A two-dimensional donor in a disc with a magnetic field: hypervirial bounds

In effective atomic units, H = ½(−i∇ + A)² − 1/r acts in the 2D continuum region r < 4, with ψ = 0 at r = 4. The vector potential A_φ = 0.05r describes a uniform field B = 0.1. States go as e^(imφ). Use moments of the density to locate E, the second level with m = −1, and its force on the wall at r = R = 4, meaning −∂E/∂R at fixed potential. Levels are counted within that sector.

Bounds, including intermediate ones, are rounded outwards (lower ones down, upper ones up). Gaps come from the printed numbers.

Here ½(m/r + A_φ)² = 0.5/r² − 0.05 + 0.00125r². With r = 4x and e = 32E, u = √r × (radial function) obeys −u″ + Qu = eu, where Q = (3/4)/x² − 8/x − 8/5 + (16/25)x². Let ∫u² dx = 1 and w = u′(1)². For g(0) = 0, the commutator with g∂ + ∂g gives ⟨Dg⟩ = g(1)w, where Dg = ½g‴ + 2(e − Q)g′ − Q′g. So
  g = x: w = 2e + 8⟨1/x⟩ + 16/5 − (64/25)⟨x²⟩
  g = x²: w = 4e⟨x⟩ − (3/2)⟨1/x⟩ + 24 + (32/5)⟨x⟩ − (96/25)⟨x³⟩
  g = x³: w = 6e⟨x²⟩ + 40⟨x⟩ + (48/5)⟨x²⟩ − (128/25)⟨x⁴⟩
  g = x⁴: w = 8e⟨x³⟩ + (15/2)⟨x⟩ + 56⟨x²⟩ + (64/5)⟨x³⟩ − (32/5)⟨x⁵⟩
  g = x⁵: w = 10e⟨x⁴⟩ + 24⟨x²⟩ + 72⟨x³⟩ + 16⟨x⁴⟩ − (192/25)⟨x⁶⟩
  g = x⁶: w = 12e⟨x⁵⟩ + (105/2)⟨x³⟩ + 88⟨x⁴⟩ + (96/5)⟨x⁵⟩ − (224/25)⟨x⁷⟩
  g = x⁷: w = 14e⟨x⁶⟩ + 96⟨x⁴⟩ + 104⟨x⁵⟩ + (112/5)⟨x⁶⟩ − (256/25)⟨x⁸⟩
  g = x⁸: w = 16e⟨x⁷⟩ + (315/2)⟨x⁵⟩ + 120⟨x⁶⟩ + (128/5)⟨x⁷⟩ − (288/25)⟨x⁹⟩
If Dg > 0 inside and g(1) ≤ 0, the two sides have opposite signs, so no level has that e. Dg is linear in e, so checking two energies excludes all between. The windows below are placed knowing the levels, from local-energy bounds.

g = 13x − 204x² + 713x³ − 761x⁴ − 97x⁵ + 565x⁶ − 229x⁷ has g(1) = 0 and
  x·Dg = e(26x − 816x² + 4278x³ − 6088x⁴ − 970x⁵ + 6780x⁶ − 3206x⁷) + 410 − (24272/5)x + (215069/10)x² − (953312/25)x³ + (686053/50)x⁴ + (563336/25)x⁵ − (40488/5)x⁶ − (109616/25)x⁷ − (25312/5)x⁸ + (58624/25)x⁹.
At e = 4 that is 410 − (23752/5)x + (182429/10)x² − (525512/25)x³ − (531547/50)x⁴ + (466336/25)x⁵ + (95112/5)x⁶ − (430216/25)x⁷ − (25312/5)x⁸ + (58624/25)x⁹, which stays above 0.82 on 0 < x < 1, coming closest near x = 0.63.
At e = 7 that is 410 − (23362/5)x + (157949/10)x² − (204662/25)x³ − (1444747/50)x⁴ + (393586/25)x⁵ + (196812/5)x⁶ − (670666/25)x⁷ − (25312/5)x⁸ + (58624/25)x⁹, which stays above 2.5 on 0 < x < 1, coming closest near x = 0.69.
This excludes 4 ≤ e ≤ 7.

g = x + 3x² − 185x³ + 1022x⁴ − 2337x⁵ + 2656x⁶ − 1491x⁷ + 331x⁸ has g(1) = 0 and
  x·Dg = e(2x + 12x² − 1110x³ + 8176x⁴ − 23370x⁵ + 31872x⁶ − 20874x⁷ + 5296x⁸) + 7/2 + (376/5)x + (1421/5)x² − (15864/25)x³ − (393848/25)x⁴ + (270736/5)x⁵ − (584771/10)x⁶ + (606744/25)x⁷ − (383104/25)x⁸ + (381696/25)x⁹ − (95328/25)x¹⁰.
At e = 12 that is 7/2 + (496/5)x + (2141/5)x² − (348864/25)x³ + (2058952/25)x⁴ − (1131464/5)x⁵ + (3239869/10)x⁶ − (5655456/25)x⁷ + (1205696/25)x⁸ + (381696/25)x⁹ − (95328/25)x¹⁰, which stays above 0.96 on 0 < x < 1, coming closest near x = 0.48.
At e = 17 that is 7/2 + (546/5)x + (2441/5)x² − (487614/25)x³ + (3080952/25)x⁴ − (1715714/5)x⁵ + (4833469/10)x⁶ − (8264706/25)x⁷ + (1867696/25)x⁸ + (381696/25)x⁹ − (95328/25)x¹⁰, which stays above 1.1 on 0 < x < 1, coming closest near x = 0.67.
This excludes 12 ≤ e ≤ 17.

Local-energy bounds show that the second level is the only one between e = 17 and 52, with the next Δ ≈ 51.6 higher. For each degree of g, linear programs extend chains of excluded windows inwards from those two values until the steps become small, each aimed part of the way to the known level and checked exactly. On what is left, any g with g(1) = 1 puts w between the extremes of Dg.
degree | new windows | e ≥ | e ≤ | gap/Δ | w ≥ | w ≤ | seconds
4 | 0 | 17 | 52 | 0.68 | – | – | 0.05
6 | 0 | 17 | 52 | 0.68 | – | – | 0.07
8 | 1 | 19 | 52 | 0.64 | – | – | 0.1
10 | 5 | 25 | 52 | 0.52 | – | – | 0.3
12 | 16 | 25.72 | 26.20 | 0.0093 | 76.28 | 77.22 | 0.7
14 | 14 | 25.92 | 26.03 | 0.0021 | 76.67 | 76.89 | 0.8
16 | 8 | 25.951 | 26.023 | 0.0014 | 76.73 | 76.88 | 0.7
The best of these give 0.8109 ≤ E ≤ 0.8133, and the force w/(2R³) = w/128 lies between 0.5994 and 0.6007.

The eigenfunction has e ≈ 26.01, ⟨1/x⟩ ≈ 2.813, ⟨x⟩ ≈ 0.5253 and ⟨x²⟩ ≈ 0.3428 (uncertified), so the first relation reads w ≈ 52.02 + 22.50 + 3.20 − 0.88 ≈ 76.8.